The lowest [3,1]S° level of four electrons on a many-valley donor of charge 10, by projecting the repulsion

In an isotropic effective-mass model, four electrons with spin and valley labels are bound to a fixed charge Z = 10. In the continuum and in effective hartree, H = Σᵢ(pᵢ²/2 − 10/rᵢ) + Σᵢ<ⱼ 1/rᵢⱼ. The sector [3,1]S° has an orbital function of Young symmetry [3,1] (three electrons can share an orbital, but not four), L = 0 and odd parity, with multiplets at E₁ ≤ E₂ ≤ …. Enclose E₁.

Bounds and ranges are rounded outwards (lower ends down, upper ends up), with the blocks' levels rounded down. The shares kept and each step's gap come from the printed numbers.

Without repulsion the orbitals lie at −50/n², and [3,1]S° begins with 1s2p²3p at −80.556; 1s2p²4p at −78.125. So E₁ ≥ −80.556. As Z → ∞ the lowest level becomes 1s2p²3p. The hydrogenic Slater integrals of 1s2p²3p, in units of Z, are F⁰ = 59/243, G¹ = 112/2187 for 1s2p; F⁰ = 1783/16384, G¹ = 891/65536 for 1s3p; F⁰ = 93/512, F² = 45/512 for 2p²; F⁰ = 36697/390625, F² = 2022/78125, G⁰ = 96768/9765625, G² = 110592/9765625 for 2p3p.

For a projector P on pair functions, Cauchy–Schwarz gives 1/r₁₂ ≥ P(P r₁₂ P)⁻¹P (Bazley). With a single function this replaces ⟨1/r₁₂⟩ by 1/⟨r₁₂⟩. At Z = 10 the six pairs of 1s2p²3p [3,1]S° are:
pair | number | ⟨1/r₁₂⟩ | ⟨r₁₂⟩ | share kept
1s2p [1,1]P° | 1/2 | F⁰ − G¹/3 = 2.257 | 0.5381 | 82%
1s2p [2]P° | 3/2 | F⁰ + G¹/3 = 2.599 | 0.5108 | 75%
1s3p [2]P° | 1 | F⁰ + G¹/3 = 1.134 | 1.258 | 70%
2p² [1,1]Pᵉ | 1 | F⁰ − F²/5 = 1.641 | 0.7219 | 84%
2p3p [1,1]Pᵉ | 1/2 | F⁰ − F²/5 + G⁰ − G²/5 = 0.9641 | 1.347 | 77%
2p3p [2]Pᵉ | 3/2 | F⁰ − F²/5 − G⁰ + G²/5 = 0.8112 | 1.379 | 89%
Summed over pairs, that keeps 7.50 of a repulsion of 9.50.

Let P cover all pairs from 1s, 2p–3p, so that an electron outside this set feels no repulsion. Lower all omitted orbitals of each l to the first of them, written for instance ≥4p (Fox). This comparison Hamiltonian splits into blocks. The inner block, with all four in the set, has two states, starting at −72.789. The others have infinitely degenerate levels. Here are the lowest few, one for each symmetry of the core, which is named by its largest component:
1s2p² [2,1]Pᵉ + ≥4p: −69.575 − 50/16 ≥ −72.700
1s2p [1,1]P° + ≥3d, ≥3d: −60.576 − 50/9 − 50/9 ≥ −71.688
1s2p [2]P° + ≥3d, ≥3d: −60.457 − 50/9 − 50/9 ≥ −71.569
1s2p3p [3]Pᵉ + ≥4p: −64.437 − 50/16 ≥ −67.562
No such block undercuts −72.789, so E₁ ≥ −72.789.

Next we add hydrogenic shells or compact orbitals r^(l+j) exp(−8r), j = 0, 1, …, whose one-electron levels are also replaced by lower bounds. Compact (1,1) means one s and one p in all. At each step E₁ lies above the lesser of the two block columns, and below full CI in the same orbitals, all verified in interval arithmetic. Gaps are relative to 8.699, the best CI energy's rise above −80.556, and times leave out the integrals and the other moves.
step | added | states | inner block's lowest level | lowest other block | CI | gap | seconds | other moves tried, and their gaps
1 | 1s, 2p–3p | 2 | −72.789 | [2,1]Pᵉ + ≥4p at −72.700 | −71.222 | 18% | 0.05 | –
2 | compact (1,1) | 18 | −72.387 | [2,1]Pᵉ + ≥4p at −72.320 | −71.461 | 11% | 0.01 | 4p: 12%
3 | compact (2,2,1) | 152 | −72.085 | [2,1]Pᵉ + ≥4p at −72.070 | −71.636 | 5.2% | 0.06 | 4p: 6.5%
4 | 4p | 295 | −72.064 | [1,1]P° + ≥3d, ≥3d at −71.453 | −71.830 | 2.7% | 0.1 | compact (3,3,2,1): 3.3%; 3d: 4.9%
5 | compact (3,3,2,1) | 1300 | −71.988 | [1,1]P° + ≥3d, ≥3d at −71.443 | −71.846 | 1.6% | 0.3 | 5p: 2.5%; 3d: 2.3%
6 | compact (5,4,3,2) | 4434 | −71.947 | [1,1]P° + ≥3d, ≥3d at −71.438 | −71.852 | 1.1% | 0.5 | 5p: 1.6%; 3d: 1.3%
7 | compact (7,6,5,4,3) | 38652 | −71.906 | [1,1]P° + ≥3d, ≥3d at −71.434 | −71.857 | 0.56% | 19 | 5p: 1.1%; 3d: 0.91%
8 | 5p | 44582 | −71.906 | [1,1]P° + ≥3d, ≥3d at −71.434 | −71.857 | 0.56% | 19 | –
Thus −71.906 ≤ E₁ ≤ −71.857, from step 8.

These diagnostics are uncertified, and use unrounded values. The last CI state's repulsion of 7.90 comes mainly from the pair symmetries below. The fourth column is the share that the projection misses in each step's own CI state. The last is how far the lowest inner level, whichever state that then is, falls if this symmetry's repulsion is dropped.
symmetry | pairs | repulsion | missed at steps 1–8 | fall
[2]P° | 2.50 | 4.16 | 21%, 6.0%, 3.3%, 2.9%, 2.0%, 1.5%, 0.94%, 0.94% | 4.39
[1,1]Pᵉ | 1.50 | 1.76 | 12%, 6.6%, 2.3%, 1.9%, 0.93%, 0.59%, 0.20%, 0.20% | 1.82
[1,1]P° | 0.50 | 1.01 | 11%, 3.2%, 0.97%, 0.97%, 0.56%, 0.34%, 0.16%, 0.16% | 1.06
[2]Pᵉ | 1.50 | 0.961 | 11%, 5.7%, 3.8%, 2.6%, 2.0%, 1.1%, 0.22%, 0.22% | 1.00
In all 0.046 is missed, 84% of it in [2]P° pairs, against a last gap of 0.049. Traces aside, the CI state (in brackets, the inner block's) has 1.000 (1.000) s and 2.999 (2.999) p electrons, and in unscreened orbitals it includes 82% (82%) 1s2p²3p, 13% (13%) 1s2p²4p, 1.9% (1.9%) 1s2p3p² and 1.5% (1.4%) 1s2p3p4p.

Only a core of unnatural parity couples with a free electron to S°. The [3,1]S° continuum starts at the lowest [2,1]Pᵉ level of three electrons, which a separate calculation puts in [−68.805, −68.804]. So E₁ is bound by 3.052 to 3.102. With the inner block's next level in place of its lowest, the lower bound on E₂ first clears −71.857 at step 4, with −71.453, and reaches −71.434 at step 7, which proves E₂ − E₁ ≥ 0.423.

Beyond first order, Δ = E₁ + (29/36)Z² − 0.94998Z lies in [−0.851, −0.801]. Projection and CI at other charges give:
Z = 6 (1s, 2p–5p, 3d + 25 compact): E₁ in [−24.120, −24.102], Δ in [−0.820, −0.801]
Z = 18 (1s, 2p–5p + 25 compact): E₁ in [−244.811, −244.703], Δ in [−0.911, −0.802]